A Peierls distortion of the attractive Hubbard model on a chain with four-rings and five sites per cell at n = 1

Spin-½ electrons move on an infinite one-dimensional lattice with sites A, B, C, D and E in each cell. Each cell's bonds, with the far end's cell offset in brackets, are of two types:
  α: A–B, A–E, B–D, D–E
  β: B–C, C–E, B–C(1), E–C(1)
Coordination numbers are 2 for A and D, and 4 for B, C and E.

  H = −Σ_bonds t T_ij + Σ_sites (U/2) q_i²,

with T_ij = Σ_σ (c†_iσ c_jσ + h.c.) and q_i = n_i − 1. Here t = 1 and U = −1. There is n = 1 electron per site, and e is the ground-state energy per site. A static distortion multiplies t by 1 + u on A–B and B–D, and by 1 − u on A–E and D–E, at an elastic cost Ku² per site, with |u| ≤ 1. For which K does the minimum of Φ = e(u) + Ku² provably lie at u ≠ 0, and where?

Bounds on e, Φ and |u| are rounded outwards (lower ones down, upper ones up), and the limits on K down. Gaps come from the printed numbers.

Lower bounds come from Anderson's argument. In a symmetry-averaged state equivalent terms have equal means, so one cell of H has the same mean as any cluster operator h with the same total coefficient for each type of term. That mean is at least the lowest level of h over all particle numbers. The equivalent sites are A ~ D and B ~ E. At u ≠ 0 only the symmetries that keep the distortion count, so some types split. The coefficients are optimized on the sites A0 B0 C0 E0, and then on A0 B0 C0 D0 E0 B1 C1 E1, there with T_ij and S_i·S_j allowed on further pairs (S_i the spin at i), in 8 s a point. Sites are named by position, so B1 is site B of cell 1. Upper bounds are from matrix-product states of bond dimension up to 56. The gap between the two is given relative to the energy 0.965 that the undistorted trial state gains over uncorrelated sites, filled at random so as to minimize just the on-site terms. At u = 0 these have energy −0.500.

At u = 0, with sites numbered from 1 as listed, the coefficients on four sites round to
  h = −4(T_12 + T_14)/2 − 4(T_23 + T_34)/2 − q_1² − (q_2² + q_4²)/2 − 0.5 q_3².
With 0, 1, 2, … electrons the lowest levels are about −2.50, −5.88, −9.601, −9.36, −9.641, −9.36, −9.601, −5.88, −2.50. The proved minimum gives e ≥ −9.6411/5 ≥ −1.929.

At u = 0.5, the coefficients on four sites round to
  h = −3 T_12 − T_14 − 2 T_23 − 2 T_34 − q_1² − 0.5 q_2² − 0.5 q_3² − 0.5 q_4².
The levels are about −2.50, −6.00, −9.88, −10.52, −11.535, −10.52, −9.88, −6.00, −2.50. The proved minimum gives e ≥ −11.5353/5 ≥ −2.308.

The table's other lower bounds, including all those on 8 sites, come from separate certificates that are not shown. Unless stated otherwise, what follows uses the better lower bound in each row.
u | lower bound, 4 sites | lower bound, 8 sites | upper bound | gap
0 | −1.929 | −1.493 | −1.465 | 2.9%
0.1 | −1.969 | −1.511 | – | –
0.2 | −2.044 | −1.556 | −1.516 | 4.1%
0.3 | −2.128 | −1.611 | −1.567 | 4.6%
0.4 | −2.216 | −1.672 | −1.623 | 5.1%
0.5 | −2.308 | −1.736 | −1.682 | 5.6%
0.6 | −2.401 | −1.801 | −1.744 | 5.9%
0.8 | −2.594 | −1.937 | −1.874 | 6.5%
1 | −2.793 | −2.077 | – | –

The lattice distorts if some trial state has Φ below the lower bound at u = 0:
  u = 0.2: (−1.493 + 1.516)/0.2² proves it for K < 0.575
  u = 0.3: (−1.493 + 1.567)/0.3² proves it for K < 0.822
  u = 0.4: (−1.493 + 1.623)/0.4² proves it for K < 0.812
  u = 0.5: (−1.493 + 1.682)/0.5² proves it for K < 0.756
  u = 0.6: (−1.493 + 1.744)/0.6² proves it for K < 0.697
  u = 0.8: (−1.493 + 1.874)/0.8² proves it for K < 0.595
So u ≠ 0 for every K < 0.822. The bound from four sites would prove nothing. If the trial energy at u = 0 were exact, the limit would be 1.275.

A symmetry reverses u, and e is concave in u since H is linear in it. So between grid points e lies above the chords of the lower bounds. At K = 0.66 the best trial state has Φ ≤ −1.623 + 0.66 × 0.4² ≤ −1.517.
range of u | slope of the chord | Φ is at least | verdict
0 to 0.1 | −0.18 | −1.505 | excluded
0.1 to 0.2 | −0.45 | −1.530 | possible
0.2 to 0.3 | −0.55 | −1.552 | possible
0.3 to 0.4 | −0.61 | −1.567 | possible
0.4 to 0.5 | −0.64 | −1.572 | possible
0.5 to 0.6 | −0.65 | −1.571 | possible
0.6 to 0.8 | −0.68 | −1.564 | possible
0.8 to 1 | −0.7 | −1.515 | excluded
Solving for the crossings, and rounding outwards, leaves 0.14 ≤ |u| ≤ 0.8.

At K = 0.45, u = 0.8 gives Φ ≤ −1.586, which leaves 0.34 ≤ |u| ≤ 1. At K = 1, u = 0.3 gives Φ ≤ −1.477, which leaves |u| ≤ 0.53. At K = 4, u = 0 gives Φ ≤ −1.465, which leaves |u| ≤ 0.12.